Matching powers in a factorization for a sech-type well on the line

A particle on the line has H = −d²/dx² + V with V = 12 sech²x − 12 sech⁴x − 9 sech⁶x (ħ²/2m = 1). E₀ is its lowest energy. Choose the factorization so as to cancel as much of V as possible. Does it give E₀ exactly?

Bounds are rounded outwards (lower ones down, upper ones up). Percentages come from the rounded numbers as printed.

The ground state has no node, so work among even states. Put y = sech²x ∈ (0, 1], so that y′ = −2y tanh x, tanh²x = 1 − y and V = 12y − 12y² − 9y³.

For real W(x), integrating ‖ψ′ + Wψ‖² by parts gives H = A†A + U, with A = d/dx + W and U = V + W′ − W². As A†A ≥ 0, E₀ ≥ inf U, and a number lies under U if the difference can be written with no negative term. Take W = (b + ay) tanh x, and cancel the coefficients in U of
  y³: a² − 9 = 0, take a = 3
  y²: −a² + 2ab + 3a − 12 = 6b − 12 = 0, so b = 2

With W = (2 + 3y) tanh x,
  W′ = 9y² − 4y and W² = 4 + 8y − 3y² − 9y³
  U = −4
is constant. A annihilates χ = exp(−∫W), and W → 2 as x → ∞, so χ is normalizable. So E₀ = −4 exactly.

For comparison: the state ψ = (sech x)^a has ⟨yⁿ⁺¹⟩/⟨yⁿ⟩ = 2(a + n)/(2a + 2n + 1), and kinetic energy a²/(2a + 1). So ⟨H⟩ = a²/(2a + 1) + 24a/(2a + 1) − 48a(a + 1)/((2a + 1)(2a + 3)) − 72a(a + 1)(a + 2)/((2a + 1)(2a + 3)(2a + 5)), which has a minimum near a = 4.29, and a = 4 gives E₀ ≤ 16/9 + 32/3 − 320/33 − 960/143 = −464/117 < −3.96581. That is too high by 0.85% of the binding energy.